Proving Temple's hypothesis for ¹Σ⁺, ³Σ⁺ and ³Π in He₃H⁵⁺ (line with spacings R, 2R and R, R = 1.25 bohr)

Two electrons move in the continuum around fixed nuclei: He(1), He(2), H and He(3) lie on a line in that order, with spacings R, 2R and R, where R = 1.25. In atomic units Ĥ = h₁ + h₂ + 1/r₁₂, with h = −∇²/2 − 2/r_He(1) − 2/r_He(2) − 1/r_H − 2/r_He(3). Energies omit the nuclear repulsion, 2/1.25 + 4/1.25 + 2/2.5 + 2/3.75 + 4/3.75 + 4/5 = 8. The point group is C∞v, of whose rotations about the z axis only multiples of 45° are used to sort the states. In each of the sectors ¹Σ⁺ (totally symmetric), ³Σ⁺ and ³Π (transforming like x), the levels are E₀ ≤ E₁ ≤ …, with each multiplet counted once. How much repulsion must a bound on E₁ keep for Temple's inequality to bound E₀?

Bounds are rounded outwards (lower ones and ρ down, upper ones up). Gaps and widths come from the printed numbers, and the gaps are rounded up.

For a normalized ψ of K symmetrized correlated Gaussians, λ = ⟨Ĥ⟩ is an upper bound and r = (Ĥ − λ)ψ is the residual. If λ < ρ ≤ E₁, then (Ĥ − E₀)(Ĥ − ρ) ≥ 0, which gives Temple's E₀ ≥ λ − ‖r‖²/(ρ − λ). Even with half its kinetic energy, h is certified to stay above −8.1. So with T the electrons' kinetic energy and any s > 0, Ĥ + c ≥ (T + s)/2 for c = 16.2 + s/2. Dividing the product by Ĥ + c discounts the residual's short wavelengths, and gives the weighted bound E₀ ≥ λ − μ(ρ + c)/(ρ − λ) for a certified μ ≥ 2⟨r|(T + s)⁻¹|r⟩. Both norms are rounded up far enough to cover the rounding of λ.

The states of h below −1.09 are counted by the eigenvalues above 1 of its Birman–Schwinger kernel. Expanding that in 2024 Sturmians, with a bound on the rest, shows that eigenvalue number 29 is at most 0.984, so there are only 28: 10×σ + 6×π + 2×δ + φ. Gaussian orbitals |i⟩ approximate those, and 4×σ + 3×π more, marked °, allow for correlation. Bounds on their residuals prove h ≥ Σ eᵢ|i⟩⟨i| − 1.09(1 − P), where P projects on all 38. These are the main ones used below, with their radius about the centre of charge, their mean inverse distance from each kind of centre (which shows where they sit) and their e:

orbital | √⟨r²⟩ | ⟨1/r_He(1)⟩ | ⟨1/r_He(2)⟩ | ⟨1/r_H⟩ | ⟨1/r_He(3)⟩ | e
1σ | 1.78 | 1.36 | 1.67 | 0.34 | 0.24 | −4.783
2σ | 2.54 | 0.23 | 0.30 | 1.00 | 1.83 | −3.836
3σ | 2.07 | 1.55 | 1.29 | 0.35 | 0.27 | −3.589
4σ | 1.95 | 0.35 | 0.54 | 1.04 | 0.83 | −2.695
1π | 2.1 | 0.64 | 0.74 | 0.35 | 0.25 | −2.423
5σ | 2.6 | 0.49 | 0.60 | 0.51 | 0.37 | −2.041
2π | 2.6 | 0.32 | 0.37 | 0.59 | 0.54 | −2.026
6σ | 3.4 | 0.39 | 0.34 | 0.50 | 0.46 | −1.716
7σ | 2.8 | 0.52 | 0.56 | 0.44 | 0.37 | −1.689
3π | 2.9 | 0.44 | 0.43 | 0.41 | 0.41 | −1.643
4π | 3.6 | 0.35 | 0.42 | 0.28 | 0.23 | −1.404
5π | 4.0 | 0.27 | 0.30 | 0.38 | 0.34 | −1.239
11σ° | 2.9 | 0.85 | 0.92 | 0.35 | 0.27 | −0.923

Without repulsion a configuration has its bare energy, the sum of its e. A state with an electron outside P is only known to lie above −4.783 − 1.09 = −5.873, a ceiling on every bound from these orbitals. Bazley's projection restores part of the repulsion: by Cauchy–Schwarz, 1/r₁₂ is at least the operator that is (Q r₁₂ Q)⁻¹ on a set Q of configurations and 0 elsewhere, so that replacement lowers every level. A bound is set either by an eigenvalue of the matrix inside Q or by something left outside. Q starts from the lowest two configurations. Each later step adds the lowest one outside if that holds the bound down, and otherwise the one that gains most at that step. The first few give a certificate: with their bare energies D on a diagonal and a rounded matrix M ≥ Q r₁₂ Q, completing squares in D + M⁻¹ − x leaves as many negative ones as there are eigenvalues below x. That is done with the exact M⁻¹ and shown rounded, without terms under 0.0005, and rounding M and x can leave it a little below the table's row for the same configurations. The conclusions use each table's last row, and not these short certificates. Each table also shows how far below λ the two bounds on E₀ fall with that ρ, rounded up.

¹Σ⁺ has 14·15/2 (σ⊗σ) + 9·10/2 (π⊗π) + 2·3/2 (δ⊗δ) + 1·2/2 (φ⊗φ) = 154 configurations. With K = 256 (30 s), λ = −8.487755, ‖r‖² = 0.169, s = 2, c = 17.2 and μ = 1.24×10⁻⁵.

added to Q | its bare energy | ρ set by | ρ | ρ − λ | Temple gap | weighted gap
nothing |  | 1σ 2σ | −8.619 | −0.131245 | no bound | no bound
(1σ)² | −4.783 − 4.783 = −9.566 | 1σ 2σ | −8.619 | −0.131245 | no bound | no bound
1σ 2σ | −4.783 − 3.836 = −8.619 | 1σ 3σ | −8.372 | 0.115755 | 1.46 | 0.000946
1σ 3σ | −4.783 − 3.589 = −8.372 | Q's matrix | −8.370 | 0.117755 | 1.44 | 0.000930
2σ 3σ | −3.836 − 3.589 = −7.425 | Q's matrix | −8.366 | 0.121755 | 1.39 | 0.000900
1σ 4σ | −4.783 − 2.695 = −7.478 | Q's matrix | −8.362 | 0.125755 | 1.35 | 0.000872
1σ 6σ | −4.783 − 1.716 = −6.499 | Q's matrix | −8.362 | 0.125755 | 1.35 | 0.000872
all 154 |  | Q's matrix | −8.360 | 0.127755 | 1.33 | 0.000859

In this order it takes two configurations to lift ρ above λ. For the first three, with x = −8.37:

rows of M | rows of M⁻¹, to four decimals | diagonal of D + M⁻¹ − x
1.120  −0.043  0.038 | 0.8941  0.0070  −0.0289 | −0.3019
−0.043  4.014  −0.362 | 0.0070  0.2569  0.0853 | 0.0079
0.038  −0.362  1.087 | −0.0289  0.0853  0.9494 | 0.9474

The quadratic form is about 0.947(v₃ − 0.031v₁ + 0.090v₂)² − 0.303(v₁ − 0.032v₂)² + 0.0005v₂². Outside Q nothing is below (2σ)² at −7.672, so E₁ ≥ −8.37.

³Σ⁺ has 14·13/2 (σ⊗σ) + 9·8/2 (π⊗π) + 2·1/2 (δ⊗δ) = 128 configurations. With K = 256 (28 s), λ = −8.354384, ‖r‖² = 0.168, s = 5, c = 18.7 and μ = 8.59×10⁻⁶.

added to Q | its bare energy | ρ set by | ρ | ρ − λ | Temple gap | weighted gap
nothing |  | 1σ 3σ | −8.372 | −0.017616 | no bound | no bound
1σ 2σ | −4.783 − 3.836 = −8.619 | Q's matrix | −8.371 | −0.016616 | no bound | no bound
1σ 3σ | −4.783 − 3.589 = −8.372 | Q's matrix | −7.754 | 0.600384 | 0.280 | 0.000157
3σ 11σ° | −3.589 − 0.923 = −4.512 | Q's matrix | −7.749 | 0.605384 | 0.278 | 0.000156
3σ 7σ | −3.589 − 1.689 = −5.278 | Q's matrix | −7.741 | 0.613384 | 0.274 | 0.000154
3σ 5σ | −3.589 − 2.041 = −5.630 | Q's matrix | −7.735 | 0.619384 | 0.272 | 0.000153
3σ 4σ | −3.589 − 2.695 = −6.284 | Q's matrix | −7.727 | 0.627384 | 0.268 | 0.000151
all 128 |  | Q's matrix | −7.702 | 0.652384 | 0.258 | 0.000145

In this order it takes two configurations to lift ρ above λ. For the first three, with x = −7.75:

rows of M | rows of M⁻¹, to four decimals | diagonal of D + M⁻¹ − x
4.024  −0.290  −0.018 | 0.2518  0.0450  0.0056 | −0.6172
−0.290  1.648  −0.198 | 0.0450  0.6209  0.0517 | −0.0011
−0.018  −0.198  2.395 | 0.0056  0.0517  0.4219 | 3.6599

The quadratic form is about 3.660(v₃ + 0.002v₁ + 0.014v₂)² − 0.617(v₁ − 0.073v₂)² + 0.0015v₂². Outside Q nothing is below 1σ 4σ at −7.478, so E₁ ≥ −7.75, against the table's −7.749.

³Π has 14·9 (σ⊗π) + 9·2 (π⊗δ) + 2·1 (δ⊗φ) = 146 configurations. With K = 256 (49 s), λ = −6.64462, ‖r‖² = 0.168, s = 5, c = 18.7 and μ = 6.09×10⁻⁵. This ψ also reaches ³Φ, which Bazley's bound puts above −5.873.

added to Q | its bare energy | ρ set by | ρ | ρ − λ | Temple gap | weighted gap
nothing |  | 1σ 2π | −6.809 | −0.16438 | no bound | no bound
1σ 1π | −4.783 − 2.423 = −7.206 | Q's matrix | −6.683 | −0.03838 | no bound | no bound
1σ 2π | −4.783 − 2.026 = −6.809 | Q's matrix | −6.496 | 0.14862 | 1.14 | 0.00501
1σ 5π | −4.783 − 1.239 = −6.022 | Q's matrix | −6.493 | 0.15162 | 1.11 | 0.00491
1σ 3π | −4.783 − 1.643 = −6.426 | Q's matrix | −6.490 | 0.15462 | 1.09 | 0.00481
1σ 4π | −4.783 − 1.404 = −6.187 | Q's matrix | −6.488 | 0.15662 | 1.08 | 0.00475
3σ 2π | −3.589 − 2.026 = −5.615 | Q's matrix | −6.487 | 0.15762 | 1.07 | 0.00472
all 146 |  | Q's matrix | −6.472 | 0.17262 | 0.974 | 0.00432

In this order it takes two configurations to lift ρ above λ. For the first three, with x = −6.494:

rows of M | rows of M⁻¹, to four decimals | diagonal of D + M⁻¹ − x
1.912  −0.381  −0.046 | 0.5353  0.0602  0.0121 | −0.1767
−0.381  3.485  −0.479 | 0.0602  0.2981  0.0330 | −0.0169
−0.046  −0.479  4.404 | 0.0121  0.0330  0.2308 | 0.7028

The quadratic form is about 0.703(v₃ + 0.017v₁ + 0.047v₂)² − 0.177(v₁ − 0.337v₂)² + 0.0016v₂². Outside Q nothing is below 1σ 3π at −6.426, so E₁ ≥ −6.494, against the table's −6.493.

Below, E₀ is enclosed by λ and the smallest gap. Separate Ritz calculations bound E₁ from above. The width of E₀'s enclosure is given relative to the ionization energy (the ion's ground energy, from a separate trial function, less this level's upper bound: −4.780 + 8.487 = 3.707 for ¹Σ⁺, −4.780 + 8.354 = 3.574 for ³Σ⁺, −4.780 + 6.644 = 1.864 for ³Π).

sector | leading configurations of E₀ → E₁ (uncertified) | E₀ | width | E₁ | E₁ − E₀
¹Σ⁺ | (1σ)² (95%) → 1σ 2σ (97%) | [−8.488614, −8.487755] | 0.023% | [−8.36, −8.351] | [0.127, 0.138]
³Σ⁺ | 1σ 2σ (99%) → 1σ 3σ (97%) | [−8.354529, −8.354384] | 0.0041% | [−7.702, −7.679] | [0.652, 0.676]
³Π | 1σ 1π (79%) → 1σ 2π (76%) | [−6.64894, −6.64462] | 0.23% | [−6.472, −6.458] | [0.172, 0.191]

The second Ritz value of ψ's Gaussians, −7.674 in ³Σ⁺, is above E₁ and would be a false ρ. The lowest triplet is ³Σ⁺, as the same methods give ³Π ≥ −6.64894, ³Δ ≥ −6.012 and at least −5.873 in every other sector.